An exciton in a polarizable monolayer

The Rytova–Keldysh attraction with screening length r₀ = 10 is v = ∫₀^∞ e^(−t) dt/√(r² + 100t²). In excitonic units the relative motion in the continuum plane has H = −½∇² + V, with V = −v. Enclose E, the second level with angular momentum m = 0.

Bounds are rounded outwards (lower ones down, upper ones up), and coefficients so as to lower each tangent and raise the parabola. Gaps and percentages come from the printed numbers.

Near 0, v ≈ 0.1 ln(11.23/r) + 0.01r, and far out v ≈ 1/r − 100/r³. Since V ≥ −1/r, the Coulomb level with one node, n = 3/2, gives E ≥ −1²/(2·1.5²) = −2/9. V is convex in 1/r, so it lies above its tangent at r = 5.8, −0.0418 − 0.3861/r. Hence E ≥ −0.0418 − 0.3861²/(2·1.5²) ≥ −0.075. V is concave in r², so it lies below the parabola −0.0814 + 0.0001162r² that touches at r = 14. Its frequency is ω = √0.0002324, so E ≤ −0.0814 + 3ω ≤ −0.0356.

Some values, each from the unrounded v:
r | r·v | V | tangent | parabola
0.3 | 0.110 | −0.365 | −1.33 | −0.0814
1 | 0.251 | −0.251 | −0.428 | −0.0813
3 | 0.470 | −0.157 | −0.171 | −0.0804
6 | 0.637 | −0.106 | −0.106 | −0.0772
8 | 0.705 | −0.0881 | −0.0901 | −0.0740
10 | 0.755 | −0.0755 | −0.0804 | −0.0698
20 | 0.881 | −0.0441 | −0.0611 | −0.0349
30 | 0.930 | −0.0310 | −0.0547 | 0.0232
60 | 0.977 | −0.0163 | −0.0482 | 0.337

Temple's E ≥ ⟨H⟩ − variance/(ρ − ⟨H⟩) needs a floor ρ under all but two levels of m = 0. The tangent at r = 11, with n = 5/2, gives −0.01891 − 0.5669²/(2·2.5²) ≥ −0.04463. Counting nodes in a staircase below V gives ρ = −0.0318.

Lehmann's and Ritz's bounds from (1 + αr)exp(−αr), with a geometric sequence of α chosen afresh in each row. The moments (uncertified) are Ritz's, and the variance is that of the mixture with the highest Temple bound. Gaps are relative to the binding at the best upper bound.
functions | first α | ratio | ⟨r⟩ | ⟨v⟩ | variance | lower | upper | gap/binding | seconds, given the α
2 | 0.24 | 1.3 | 12.2 | 0.0767 | 2.0e-5 | −0.05544 | −0.05456 | 0.016 | 0.07
3 | 0.15 | 1.5 | 11.3 | 0.0812 | 2.5e-5 | −0.05536 | −0.05482 | 0.0098 | 0.04
4 | 0.3 | 1.3 | 11.1 | 0.0821 | 6.4e-6 | −0.05511 | −0.05482 | 0.0053 | 0.04
6 | 0.3 | 1.3 | 11.2 | 0.0816 | 2.0e-6 | −0.054937 | −0.054850 | 0.0016 | 0.05
9 | 0.3 | 1.3 | 11.2 | 0.0815 | 6.6e-7 | −0.054873 | −0.054852 | 3.8e-4 | 0.08
13 | 0.3 | 1.3 | 11.2 | 0.0815 | 1.4e-7 | −0.0548557 | −0.0548528 | 5.3e-5 | 0.1
18 | 0.2 | 1.3 | 11.2 | 0.0815 | 8.3e-9 | −0.05485342 | −0.05485307 | 6.4e-6 | 0.1

So −0.05485342 ≤ E ≤ −0.05485307. Half of the variance comes from r < 0.27 with two functions, and from r < 0.0052 with 18. Relative to the binding energy, the earlier lower bounds fall short of the best upper one by 305% (Coulomb) and 37% (tangent). With reduced mass 0.2 and mean permittivity 1.5, the units are 0.397 nm and 2420 meV, and the binding is about 133 meV.

Some low levels:
m, level | tangent | parabola | lower | upper
0, 1 | −0.1605 | −0.1037 | −0.132341 | −0.132329
1, 1 | −0.075 | −0.0568 | −0.068593 | −0.068591
0, 2 | −0.075 | −0.0356 | −0.054854 | −0.054853
2, 1 | −0.04463 | −0.0356 | −0.042238 | −0.042237
1, 2 | −0.04463 | −0.0241 | −0.037011 | −0.037006
0, 3 | −0.04463 | −0.01712 | −0.031243 | −0.031238
So 2p lies at least 0.0137 below 2s, with which 1/r makes it degenerate. The first two s levels' upper bounds give binding energies in the ratio 2.4, against 9 for 1/r.